Extinction rate of a population with infection, infection at distance 2, hopping and gap filling

Each site of an infinite chain is empty (0) or holds a particle (1). Strings of adjacent sites change as follows, with * for any site, which stays as it is:
1 → 0 at rate 1
10 → 11 and 01 → 11 at rate 2 each
1*0 → 1*1 and 0*1 → 1*1 at rate 1 each
10 → 01 and 01 → 10 at rate 1 each
101 → 111 at rate 1
Bound the gap α above the empty state: the supremum of the rates at which the mean particle number decays exponentially from every finite start.

Bounds are rounded outwards (lower ones down, upper ones up).

Let [w] count the occurrences of a pattern w, with * for any site, and let a prime denote the expected rate of change. Empty sites can be eliminated, as in [10] = [1] − [11]. Then
[1]′ = 5[1] − 4[11] − [1*1] − [111]
[11]′ = 4[1] − 6[11] + 8[1*1] − 8[111] + 2[1**1] − [1*11] − [11*1]
[1*1]′ = 2[1] + 6[11] − 8[1*1] − 4[111] + 6[1**1] − [1*11] − [11*1] − 2[1111] + 2[1***1] − 2[1*1*1]
[111]′ = 6[11] + 5[1*1] − 16[111] + 5[1*11] + 5[11*1] − 8[1111] + [1**11] − [1*111] + [11**1] − [111*1]

Lower bounds. These equations need not close. It is enough to find a combination F, at least a multiple of the particle number, with F′ ≤ −γF in every finite configuration; then α ≥ γ.
- F = [1] has F′ = 5[1] − 4[11] − [1*1] − [111]. On the configurations 1, 11, 101, 111, 1001, 1011, 1101, 1111, −F′/F is −5.00, −3.00, −4.50, −1.67, −5.00, −3.33, −3.33, −1.00. In general −F′ + 5F = 4[11] + [101] + 2[111] ≥ 0, which does not show decay.
- F = 30[1] − 13[11] = 17[1] + 13[01] has F′ = 98[1] − 42[11] − 134[1*1] + 74[111] − 26[1**1] + 13[1*11] + 13[11*1]. On the configurations 1, 11, 101, 111, 1001, 1011, 1101, 1111, −F′/F is −3.27, −3.28, −1.03, −2.34, −2.83, −1.36, −1.36, −1.80. In general −F′ + 3.28F = 0.08[1] + 134.32[101] + 59.68[111] + 0.32[0010] + 26[1001] + 12.68[1011] + 13[1101] ≥ 0, which does not show decay.
- F = 50[1] − 45[11] − 33[1*1] + 33[111] = 5[1] + 12[01] + 33[001] has F′ = 4[1] + 70[11] + 19[1*1] − 86[111] − 288[1**1] + 243[1*11] + 243[11*1] − 198[1111] − 66[1***1] + 33[1**11] + 66[1*1*1] − 33[1*111] + 33[11**1] − 33[111*1]. On the configurations 1, 11, 101, 111, 1001, 1011, 1101, 1111, −F′/F is −0.08, −1.42, −0.40, −1.42, 2.80, −0.78, −0.78, −1.42. In general −F′ + 1.42F = 0.05[1] + 1.09[101] + 0.05[111] + 0.95[0010] + 354[1001] + 11.05[1011] + 12[1101] + 33[00010] + 33[01000] + 66[10001] ≥ 0, which does not show decay.

Upper bounds. Ending the process once its particles span more than 3 sites only speeds the decay. The shapes 1, 11, 101, 111 then have the generator G = [[−7,4,2,0], [2,−12,2,6], [2,2,−17,5], [0,2,1,−13]]. The vector f = (28, 13, 8, 4) has −Gf = (128, 60, 34, 18) ≤ 4.62f, so α ≤ 4.62. Widths 2, 4, 6, 9, 12 with f optimized give 5.73, 3.93, 3.19, 2.67, 2.42 (the last in 4 s).

An F with F′ ≥ −γF likewise gives α ≤ γ. Linear programs over the patterns up to each length, verified in integers, give:
length | α ≥ | α ≤ | seconds
1 | fails (≈ −5.0) | 1.00 | 0.2
2 | fails (≈ −3.3) | 0.418 | 0.2
3 | fails (≈ −1.4) | 0.123 | 0.2
4 | fails (≈ −0.71) | 0.0447 | 0.3
5 | fails (≈ −0.40) | 0.0178 | 0.4
6 | fails (≈ −0.25) | 0.00738 | 0.8
8 | fails (≈ −0.10) | 0.00140 | 21

So α ≤ 0.00140, and none of these lower bounds is positive.